Where are the electrons of Rn¹⁴⁺?

The radon ion Rn¹⁴⁺ has 72 electrons and a fixed nucleus, with H = Σᵢ(−½∇ᵢ² − 86/rᵢ) + W (continuum, nonrelativistic, atomic units), where W sums 1/rᵢⱼ over 2556 pairs. Let n count the electrons within R of the nucleus. Bound ⟨n⟩ in an exact ground state, of energy E, for R = 0.023, 0.08, 0.22, 0.65 and 1.3 bohr.

Bounds are rounded outwards (lower ones down, upper ones up). The gap and percentages come from the printed numbers.

The Hartree–Fock determinant [Xe] 4f¹⁴ 5d⁴ ⁵D gives E ≤ −21806. So for any number t, a lower bound L on H + tn gives, in the ground state, t⟨n⟩ ≥ L − E ≥ L + 21806. Smearing the 72 electrons to Gaussians of width s lowers their repulsion, and their difference from a screening charge (charges q shaped like exp(−r²/a²)) has a positive Coulomb energy. Dropping that square gives Onsager's inequality W ≥ Σᵢu(rᵢ) − D, with u(r) = maxₛ[Σq erf(r/√(a² + s²))/r − 1/(√(2π)s)] and D = ΣΣqq′/√(π(a² + a′²)). That leaves independent electrons, whose lowest levels we add up. At t = 0, (q, a) = (3.5, 0.024), (13.9, 0.086), (31.9, 0.26), (22.4, 0.62) gives D ≤ 7811.68 (the unrounded sum of self-energies near 204, 896, 1561, 323 and cross terms near 615, 483, 143, 1827, 561, 1199). At a few radii, with one term for each Gaussian and the smeared electron's self-energy last, adding the terms as rounded:

r | best s | u(r) | screened charge 86 − ru
0.01 | 0.013 | 138 + 180 + 138 + 41 − 31 = 466 | 81.3
0.03 | 0.017 | 99 + 172 + 138 + 41 − 23 = 427 | 73.2
0.1 | 0.037 | 35.0 + 120.8 + 130.7 + 40.3 − 10.8 = 316.0 | 54.4
0.3 | 0.086 | 11.7 + 46.3 + 93.4 + 37.5 − 4.6 = 184.3 | 30.7
1 | 0.33 | 3.50 + 13.90 + 31.88 + 21.41 − 1.21 = 69.48 | 16.5

Lower bounds on the filled levels of −½∇² − 86/r + u are 1s² −3246.60, 2s² −567.07, 2p⁶ −549.36, 3s² −147.86, 3p⁶ −138.95, 3d¹⁰ −121.82, 4s² −43.24, 4p⁶ −39.14, 4d¹⁰ −31.39, 4f¹⁴ −20.72, 5s² −15.94, 5p⁶ −14.33, 5d⁴ −11.47, so E ≥ −14360.16 − 7811.68 ≥ −22172. That gap, 366 or 1.7% of the upper bound's size, gets divided by t, so t can't be small, while a large t distorts the atom.

The term tn is a barrier of radius R for t > 0, which bounds the count from below, and a well for t < 0, which bounds it from above. The screening is refitted each time. The table has the best t tried from a round series, and, if that gives information, a smaller and a larger one.

R | t | L | count
0.023 | 700 | −20855 | ≥ 1.3
0.023 | 1500 | −19502 | ≥ 1.5
0.023 | 3000 | −17484 | ≥ 1.4
0.023 | −700 | −23621 | ≤ 2.6
0.023 | −1500 | −25464 | ≤ 2.5
0.023 | −3000 | −29683 | ≤ 2.7
0.08 | 150 | −20740 | ≥ 7.1
0.08 | 300 | −19447 | ≥ 7.8
0.08 | 700 | −16889 | ≥ 7.0
0.08 | −150 | −23758 | ≤ 13.1
0.08 | −300 | −25525 | ≤ 12.4
0.08 | −700 | −31284 | ≤ 13.6
0.22 | 50 | −20794 | ≥ 20.2
0.22 | 100 | −19533 | ≥ 22.7
0.22 | 200 | −17572 | ≥ 21.1
0.22 | −50 | −23688 | ≤ 37.7
0.22 | −100 | −25400 | ≤ 36.0
0.22 | −200 | −29404 | ≤ 38.0
0.65 | 20 | −21009 | ≥ 39.8
0.65 | 50 | −19591 | ≥ 44.3
0.65 | 100 | −17956 | ≥ 38.5
0.65 | −70 | −26851 | ≤ 72.1 (no information)
0.65 | −150 | −32539 | ≤ 71.6
0.65 | −300 | −43298 | ≤ 71.7
1.3 | 15 | −21163 | ≥ 42.8
1.3 | 30 | −20276 | ≥ 51.0
1.3 | 70 | −18402 | ≥ 48.6
1.3 | −700 | −72561 | ≤ 72.6 (no information)

For the barrier of height 100 and radius 0.22, (q, a) = (3.2, 0.023), (11.3, 0.078), (33, 0.29), (24.1, 0.65) gives D ≤ 6861.78 and, per electron, the lower bounds 1s² −3182.57, 2s² −498.86, 2p⁶ −482.27, 3s² −104.86, 3p⁶ −92.71, 3d¹⁰ −68.00, 4s² −36.89, 4p⁶ −32.87, 4d¹⁰ −25.72, 4f¹⁴ −20.64, 5s² −14.70, 5p⁶ −13.19, 5d⁴ −10.63, so H + tn ≥ −12670.68 − 6861.78 ≥ −19533. Hence ⟨n⟩ ≥ (−19533 + 21806)/100 ≥ 22.7. Keeping the screening of t = 0 would give only 21.6.

For the well of depth 100 and radius 0.22, (q, a) = (3.6, 0.024), (12.4, 0.085), (35.4, 0.2), (20.3, 0.6) gives D ≤ 9162.38 and, per electron, the lower bounds 1s² −3302.39, 2s² −627.78, 2p⁶ −608.98, 3s² −201.12, 3p⁶ −194.65, 3d¹⁰ −181.86, 4s² −43.49, 4p⁶ −39.25, 4f¹⁴ −37.13, 4d¹⁰ −32.47, 5s² −16.02, 5p⁶ −14.46, 5d⁴ −12.00, so H + tn ≥ −16236.76 − 9162.38 ≥ −25400. Hence ⟨n⟩ ≤ (−25400 + 21806)/(−100) ≤ 36.0. Keeping the screening of t = 0 would give only 37.6.

Taking the best rows, and that the count lies between 0 and 72:

R | subshells with ⟨r⟩ < R | determinant's count | certified count | enclosed charge 86 − ⟨n⟩
0.023 | 1s | 2.0 | 1.5 to 2.5 | 83.5 to 84.5
0.08 | 1s 2s 2p | 9.9 | 7.8 to 12.4 | 73.6 to 78.2
0.22 | 1s 2s 2p 3s 3p 3d | 28.4 | 22.7 to 36.0 | 50.0 to 63.3
0.65 | 1s 2s 2p 3s 3p 3d 4s 4p 4d 4f | 60.0 | 44.3 to 71.6 | 14.4 to 41.7
1.3 | 1s 2s 2p 3s 3p 3d 4s 4p 4d 4f 5s 5p 5d | 71.1 | 51.0 to 72.0 | 14.0 to 35.0

The intervals span 50%, 46%, 47%, 46% and 30% of the determinant's counts. On average at most 21.0 electrons lie beyond 1.3 bohr.